Completing the square for Li₄H₂¹³⁺ as a piece of the body-centred cubic lattice

Nuclei 1–6, of charges 3, 3, 1, 1, 3, 3, are fixed at (0,0,0), (0,2,2), (1,1,1), (1,1,3), (2,0,2) and (2,2,4), in units of 0.5/√3. An electron in ℝ³, at distances r₁, …, r₆ from them, has H = −½Δ − 3/r₁ − 3/r₂ − 1/r₃ − 1/r₄ − 3/r₅ − 3/r₆ in atomic units. We bound its ground energy E from below by an inequality that holds point by point.

Bounds are rounded outwards (lower ones down, upper ones up), and the proved floor on W also leaves a small margin. Gaps, and the percentages of them closed, come from the printed numbers.

For any real vector field F, ‖∇ψ + Fψ‖² ≥ 0 shows that E is at least the infimum of W = V + ½div F − ½|F|², V being H's potential. With unit vectors uᵢ pointing away from the nuclei, div uᵢ = 2/rᵢ. So F = 3u₁ + 3u₂ + u₃ + u₄ + 3u₅ + 3u₆ cancels V exactly, but reaches |F| = 14 far away and proves only E ≥ −98.

The point group C₂h makes the sites within {1,6}, {2,5} and {3,4} equivalent. The distances are
site | to 1 | to 2 | to 3 | to 4 | to 5 | to 6
1 | 0 | 0.816 | 0.5 | 0.957 | 0.816 | 1.41
2 | 0.816 | 0 | 0.5 | 0.5 | 0.816 | 0.816
3 | 0.5 | 0.5 | 0 | 0.577 | 0.5 | 0.957

Keep those cusps but let F = Σ fᵢuᵢ weaken with tᵢ = rᵢ/(rᵢ + 0.6). Then V + ½div F = Σ [(fᵢ − Zᵢ)/rᵢ + ½uᵢ·∇fᵢ], Zᵢ being the charges. Tuning the coefficients, and then searching among round ones nearby, gives
f₁ = 3 − 2.5t₁ − 10t₁² + t₁(t₂+t₅) − 0.5t₁t₃ − 4.5t₁t₄ + 2.5t₁t₆,
f₂ = 3 − 5.5t₂ − 5t₂² + 3.5t₂(t₁+t₆) + 4t₂(t₃+t₄) − t₂t₅,
f₃ = 1 − 5t₃ − 3t₃² + 2.5t₃t₁ + 4.5t₃(t₂+t₅) + 2.5t₃t₄ − 0.5t₃t₆,
and the others by symmetry. Far away every t is 1, so Σ fᵢ = 2×(−10) + 2×6.5 + 2×6.5 = 6 and W = −18. At some nearer points, in floating point, with W from the two rounded columns before it:
point | all tᵢ | all fᵢ | V + ½div F | ½F² | W
centroid | 0.54 0.40 0.32 0.32 0.40 0.54 | −0.99 2.37 0.86 0.86 2.37 −0.99 | −22.222 | 0.000 | −22.222
midway 2–3 | 0.51 0.29 0.29 0.44 0.51 0.59 | −0.83 2.80 0.95 0.66 2.20 −1.60 | −20.616 | 1.031 | −21.647
midway 1–3 | 0.29 0.51 0.29 0.56 0.51 0.66 | 1.41 2.07 1.15 1.10 2.07 −2.95 | −19.820 | 0.767 | −20.587
midway 1–2 | 0.40 0.40 0.32 0.52 0.54 0.64 | 0.37 2.58 1.09 0.96 2.15 −2.59 | −18.904 | 2.533 | −21.437
midway 1–4 | 0.44 0.44 0.29 0.44 0.44 0.61 | 0.04 2.33 1.01 0.87 2.33 −2.00 | −20.701 | 1.742 | −22.443
At a nucleus W stays finite, but can depend on the direction of approach: −19.76 ± 1.65 at 1, −20.74 ± 0.86 at 2 and −21.30 ± 0.87 at 3. The lowest value that a search finds is −22.545, at the distances 0.22, 0.93, 0.58, 1.1, 0.93, 1.5 from the nuclei. Points prove nothing between them, so interval arithmetic covers space, up to symmetry, with about 200000 boxes, and proves W ≥ −22.56 in all of them and beyond. Hence E ≥ −22.56.

W is concave in the coefficients, so tuning them is a convex problem. The proved floors below come from unrounded coefficients, tuned with a penalty on their size and a margin far away to spare boxes; the last column is the optimum without those, on sample points and uncertified. If ten million boxes give no proof, the penalty is raised, and the table counts only the last try. Gaps are measured from the top of −21.808 ≤ E ≤ −21.784, which 13 Sturmian shells give in 1.7 s.
terms in fᵢ | coefficients | E ≥ | gap/(−E) | boxes | time | optimum
tᵢ | 3 | −30.7 | 41% | 5000 | 0.3 s | −30.6
up to tᵢ² | 6 | −27.8 | 28% | 20000 | 0.5 s | −27.6
up to tᵢ⁴ | 12 | −24.7 | 13% | 100000 | 1.1 s | −24.5
up to tᵢ², tᵢtⱼ | 17 | −22.28 | 2.3% | 1000000 | 12 s | −22.25
up to tᵢ³, tᵢtⱼ | 20 | −22.09 | 1.4% | 2000000 | 16 s | −22.08
up to tᵢ⁴, tᵢtⱼ, tᵢ²tⱼ, tᵢtⱼ² | 45 | −21.97 | 0.85% | 3000000 | 29 s | −21.86

From the optimum −27.6, two more powers of tᵢ close 53% of the gap, and the products tᵢtⱼ instead close 92%. Leaving out one product and its symmetric partners lowers the optimum −22.25 to −22.40 for t₂t₃ (0.5 apart), but widens the fourth row's optimal gap by under a fifth for t₁t₂ (0.816 apart), t₁t₃ (0.5 apart), t₁t₄ (0.957 apart), t₁t₆ (1.41 apart), t₂t₅ (0.816 apart) or t₃t₄ (0.577 apart).